Ground state of 10 particles with the Yukawa repulsion exp(−r)/r on an open cylinder

10 identical classical particles lie on the cylinder ρ = 1, 0 ≤ z ≤ 2 (ρ is the distance from the z axis). Each of the 45 pairs adds v = exp(−r)/r, with r the straight-line distance. Enclose the lowest energy E₀ over all configurations.

Bounds, including the cost of any other n, are rounded outwards (lower ones down, upper ones up). Gaps come from the printed bounds.

The tangent in r² at r = 2.11 gives v ≥ 0.1468 − 0.020069r² (rounded outwards). All points lie in a ball of squared radius 2, so Σ_pairs r² ≤ 200, and E₀ ≥ 2.59. A regular 10-gon at ρ = 1 has the distances 0.618, 1.176, 1.618, 1.902, 2. Unrounded, they give v = 0.8721, 0.2625, 0.1225, 0.07847, 0.06767, so E₀ ≤ 13.70.

The best of 600 numerical descents (point group D5d), with its particles grouped by place on the meridian, and with distances and energies from the unrounded positions:
particles | ρ | z | azimuths φ (°) | nearest r | Σv within
5 | 1 | 0 | 0 72 144 216 288 | 1.176 | 1.70507
5 | 1 | 2 | 36 108 180 252 324 | 1.176 | 1.70507
Pairs between rows add 0.99015. The total, verified and rounded up, gives E₀ ≤ 4.40029.

Let K(x, x′) = Σ_m K_m(s, s′) cos m(φ − φ′), s being the place on the meridian. If each K_m is a positive semidefinite form in a few functions of s, then Σ_ij K, with i = j included, is a sum of squares. Subtracting it and sharing the one-body terms among the pairs gives E₀ ≥ 45 min [v − 2K(x, x′) + W(x) + W(x′)] with W = −K(x, x)/9. With functions adapted to the trial configuration above, a semidefinite program picks K at sampled positions, and the minimum is then bounded rigorously on small cells that cover all positions. Its dual, the relaxed optimum, is a pair distribution that no configuration need have. The table gives its (uncertified) particle count and mean z in zones cut midway between the rows above. Gaps are relative to 10a|v′(a)| = 5.68, with a = 1.18 the median nearest distance.
functions for m = 0, 1, … | relaxed optimum | lower bound | gap | seconds
3 2 | 5.01 at ≈0, 4.99 at 2 | 3.480 | 16% | 5.7
4 3 2 | 5 at 0.05, 5 at 1.95 | 4.175 | 4.0% | 7.4
5 4 3 2 2 | 5 at ≈0, 5 at 2 | 4.39983 | 0.0081% | 7.1

A harmonic costs nothing on a thin ring where its own sum vanishes. On the trial's first row of 5, the unrounded angles give Σ_ij cos m(φ − φ′) = 0 for m = 1 to 4. Most of the best kernel's gap of 0.00046 is lost in passing from sampled positions to whole cells.

The number n of particles with z < 1 is 5 in the trial and 5 in the best kernel's relaxed optimum. Once n is fixed, pairs with two, one or no particles there can have separate minima. For n = 5 a new kernel gives 10 × 0.09777281 + 25 × 0.0977951 + 10 × 0.09775056 ≥ 4.40011. One more kernel is made for n = 0 to 4 together and one for n = 6 to 10 together (16 s in all), and each n takes the best bound from any kernel, the earlier ones included:
n | E, at least
0 to 2 | 4.78474
3 | 4.63658
4 | 4.48144
5 | 4.40011
6 | 4.47706
7 | 4.63322
8 to 10 | 4.78191
Every ground state thus has n = 5, and any other n costs at least 0.076 more. In all, 4.40011 ≤ E₀ ≤ 4.40029, a gap of 0.0032% against the tangent's 32%.